Be₂⁷⁺ at a bond length of 0.8: from a local energy fitted at a few configurations to a proof

An electron moves around two fixed nuclei on the z axis: A, of charge 4, at z = −0.4, and B, of charge 4, at z = 0.4. Its distances are a from A and b from B. E is the ground-state energy. In atomic units, without the constant Coulomb energy between A and B,
  H = −∇²/2 + V, with V = −4/a − 4/b.
A large variational calculation gives E ≈ −14.13188 (computed), and the continuum starts at 0. The task is to prove a lower bound without a basis set.

Use the prolate spheroidal coordinates λ = 5(a + b)/4 and μ = 5(a − b)/4, and let p = λ² − μ², so that λ ≥ 1, −1 ≤ μ ≤ 1 and V = −20λ/p. The lowest state is unique and has no nodes, so it is a function of λ and μ that is even in μ. With Δ = ∇²,
  |∇λ|² = 25(λ² − 1)/(4p), |∇μ|² = 25(1 − μ²)/(4p), ∇λ·∇μ = 0, Δλ = 25λ/(2p), Δμ = −25μ/(2p).

The local energy of φ = exp(−S) is
  W = Hφ/φ = V + ΔS/2 − |∇S|²/2.
For any state ψ of this form, integration by parts gives ⟨ψ|H − W|ψ⟩ = ∫|∇ψ − ψ∇φ/φ|²/2 ≥ 0, so E ≥ inf W (Barta's inequality). Here S must be finite inside the region. It may have cusps, but no kink across a surface, which would add a delta function to W. It is easy to choose the coefficients that maximize the lowest W on a sample of configurations, but that proves nothing, since the optimum tends to push W down wherever it is not sampled. So minimize W numerically to find a counterexample, a simple configuration where W is lower, add it to the sample, and optimize again. The coefficients are rounded one at a time, optimizing the rest again. Rounding can lower W a little. The final bound is a round number just below inf W, and its gap to E comes from the printed numbers. Where W can diverge, the constraint is that its leading coefficient is not negative. Limits are for ε → 0⁺.

Take S = αλ + βμ² + γ ln(1 + μ²), for which
  W = 25β(1 − μ²)/(4p) − 25α²(λ² − 1)/(8p) + 5(5α − 16)λ/(4p) − 25βμ²/(2p) + 25γ(1 − μ²)/(4p(1 + μ²)) − 25γμ²/(2p(1 + μ²)) − 25γμ²(1 − μ²)/(2p(1 + μ²)²) − 25(1 − μ²)(2βμ + 2γμ/(1 + μ²))²/(8p).
The last two terms of S were picked by scanning about 13 simple ones, with constants sized from the variational wave function. That scan already optimized S over all configurations, and proved E ≥ −14.39 with
  S = 1.9λ − 0.42μ² − 0.53 ln(1 + μ²).
Here the coefficients are found again from a sample, and the known optimum's gap to E sets how finely to round, and when to stop.

Begin with a sample of typical configurations, drawn at random from the variational wave function and moved to the nearest points of a coarse grid:
  λ = 1.5, μ = 1 (on the axis, 0.20 from B): W = −25α²/8 + 15α/2 − 10β − 5γ − 24
  λ = 2.5, μ = 1 (on the axis, 0.60 from B): W = −25α²/8 + 125α/42 − 50β/21 − 25γ/21 − 200/21
  λ = 1.1, μ = 1 (on the axis, 0.040 from B): W = −25α²/8 + 1375α/42 − 1250β/21 − 625γ/21 − 2200/21
  λ = 1.25, μ = 0.5 (0.30 from B): W ≈ −19.05 + 5.952α + 1.19β − 0.1905γ − (1.157α)² − (1.336β + 1.069γ)²

Round 1. The best coefficients for the sample are about γ = −0.2, β = −0.574 and α = 1.88, and the lowest W in it is then −14.21.
A counterexample is λ = 1, μ = 0.9 (between A and B, 0.040 from B), where
  W ≈ −105.26 + 32.895α − 47.039β − 29.079γ − (3.182β + 1.758γ)².
With these coefficients that is −15.35. Add it to the sample.

Round 2. The best coefficients for the sample are about γ = −0.45, β = −0.45 and α = 1.88, and the lowest W in it is then −14.21.
A counterexample is λ = 1.2, μ = 0.9 (0.12 from B), where
  W ≈ −38.095 + 11.905α − 14.187β − 8.7699γ − (1.4773α)² − (1.7474β + 0.96544γ)².
With these coefficients that is −14.59. Add it to the sample.

Round 3. The best coefficients for the sample are about γ = −0.71, β = −0.317 and α = 1.882, and the lowest W in it is then −14.23.
A counterexample is λ = 1, μ = 0 (between A and B, in the midplane), where
  W = 25α/4 + 25β/4 + 25γ/4 − 20.
With these coefficients that is −14.66. Add it to the sample.

Round 4. The best coefficients for the sample are about γ = −0.6, β = −0.381 and α = 1.903, and the lowest W in it is then −14.24.
A counterexample is λ = 1.3, μ = 0 (in the midplane), where
  W ≈ −15.38 + 4.808α + 3.698β + 3.698γ − (1.13α)².
With these coefficients that is −14.48. Add it to the sample.

Round 5. The best coefficients for the sample are about γ = −0.44, β = −0.473 and α = 1.93, and the lowest W in it is then −14.25.
A counterexample is λ = 1.4, μ = 0.8 (0.24 from B), where
  W ≈ −21.21 + 6.629α − 4.356β − 3.467γ − (1.508α)² − (1.477β + 0.9007γ)².
With these coefficients that is −14.50. Add it to the sample.

Round 6. The best coefficients for the sample are about γ = −0.48, β = −0.46 and α = 1.87, and the lowest W in it is then −14.34.
A counterexample is λ = 1.2, μ = 0.8 (0.16 from B), where
  W ≈ −30 + 9.375α − 7.188β − 5.721γ − (1.311α)² − (1.897β + 1.157γ)².
With these coefficients that is −14.47. Add it to the sample.

Round 7. The best coefficients for the sample are about γ = −0.53, β = −0.416 and α = 1.896, and the lowest W in it is then −14.36.
A counterexample is λ = 1.3, μ = 0.9 (0.16 from B), where
  W ≈ −29.55 + 9.233α − 10.16β − 6.278γ − (1.565α)² − (1.479β + 0.8169γ)².
With these coefficients that is −14.39. Add it to the sample.

Round 8. The best coefficients for the sample are about γ = −0.52, β = −0.427 and α = 1.893, and the lowest W in it is then −14.36.
A counterexample is λ = 1.3, μ = 0.8 (0.20 from B), where
  W ≈ −24.762 + 7.7381α − 5.4762β − 4.3589γ − (1.433α)² − (1.6562β + 1.0099γ)².
With these coefficients that is −14.386. Add it to the sample.

Round 9. The best coefficients for the sample are about γ = −0.53, β = −0.42 and α = 1.9, and the lowest W in it is then −14.38.
No configuration is much lower now. With S = 1.9λ − 0.42μ² − 0.53 ln(1 + μ²), the inequality W ≥ −14.39, with its denominators cleared, was verified rigorously for all configurations by Bernstein subdivision. That proves E ≥ −14.39, which leaves a gap of 0.26 to the computed E. This bound is the same as the one that the scan had already proved. Without rounding, the lowest W in the sample could reach −14.37 (computed). So no coefficients can give more than about that, and the rest of the gap needs more terms.